Proving the ground-state spin of a dimer of edge-sharing t₂g ions with four electrons as the crystal field varies

The cluster has six orbitals and four electrons, with model parameters in eV:
- ions A and B: orbitals xz, yz and xy at ε = 0; U = 2.5, J = 0.5
Each atom has Σ εᵢnᵢ + U Σ nᵢ↑nᵢ↓, plus Kanamori's (U − 5J/2)nᵢnⱼ − 2J Sᵢ·Sⱼ + J(c†ᵢ↑c†ᵢ↓cⱼ↓cⱼ↑ + h.c.) for each pair of its orbitals. The hopping −t Σσ (c†ᵢσ cⱼσ + h.c.) has t = 1 for A(xy)–B(xy); t = −0.2 for A(xz)–B(yz) and A(yz)–B(xz).

Let H(λ) be this Hamiltonian with λ eV added to the levels of A(xz) and B(xz). E(S) is the finite model's lowest energy with four electrons and total spin S. Which spin is lowest at each point of 0 ≤ λ ≤ 1?

Lower bounds are rounded down (after a tiny safety margin that can shift even round values), intervals where the spin is proved are rounded inwards, and those that contain a crossing outwards. Percentages come from the printed intervals.

Values on a grid prove nothing in between, but each E is a minimum of functions linear in λ, and so is concave. It therefore lies above the chord through any two lower bounds, between their points, and below the straight line ⟨H(λ)⟩ of any one trial state, whose slope is that state's occupation of the raised orbitals. The lower bounds below come from verified Cholesky factorizations (the numbers of multiplets are 105 for S = 0 and 105 for S = 1; 0.2 s in all), and the lines from the lowest state at each point, rounded upwards.

λ | E(0) ≥ | line above E(0) | E(1) ≥ | line above E(1) | other spins ≥
0 | 1.0600 | 1.0601 + 1.0035λ | 1.0475 | 1.0476 + 1.0067λ | 1.1999
0.04 | 1.0821 | 1.0718 + 0.2603λ | 1.0808 | 1.0542 + 0.6672λ | 1.2588
0.05 | 1.0844 | 1.0747 + 0.1962λ | 1.0871 | 1.0573 + 0.5976λ | 1.2732
0.2 | 1.0954 | 1.0884 + 0.0356λ | 1.1350 | 1.1002 + 0.1744λ | 1.4740
1 | 1.1101 | 1.0984 + 0.0119λ | 1.1873 | 1.1584 + 0.029λ | 1.9600

The lines above E(0) from λ = 0.2 and 1 meet at λ ≈ 0.422, at a height of 1.1034. The nearest rival chord, under E(1), is at 1.1495 there and clears both ends too, so S = 0 on that whole interval. Between λ = 0 and 0.04, the chord under E(0) minus the line 1.0476 + 1.0067λ above E(1) goes from 0.0124 to −0.005768, which gives S = 1 from 0 up to 0.027. Between λ = 0.2 and 0.05, the chord under E(1) minus the line 1.0884 + 0.0356λ above E(0) goes from 0.03948 to −0.00308, which gives S = 0 from 0.2 down to 0.061. The points were chosen one at a time, each near the middle of a long stretch that was still open. Using every interval's chords and the lines from its two ends, they decide this much:

point added | proved | share of the range left open
0 and 1 | S = 1 on (0, 0.01); S = 0 on (0.4, 1) | 39%
0.2 | S = 1 on (0, 0.01); S = 0 on (0.11, 1) | 10%
0.05 | S = 1 on (0, 0.024); S = 0 on (0.046, 1) | 2.2%
0.04 | S = 1 on (0, 0.0427); S = 0 on (0.0439, 1) | 0.12%

The triplet and the singlet cross somewhere in 0.0427 ≤ λ ≤ 0.0439. At λ = 0.04 their lines' slopes are 0.6672 and 0.2603, so raising λ favours the singlet.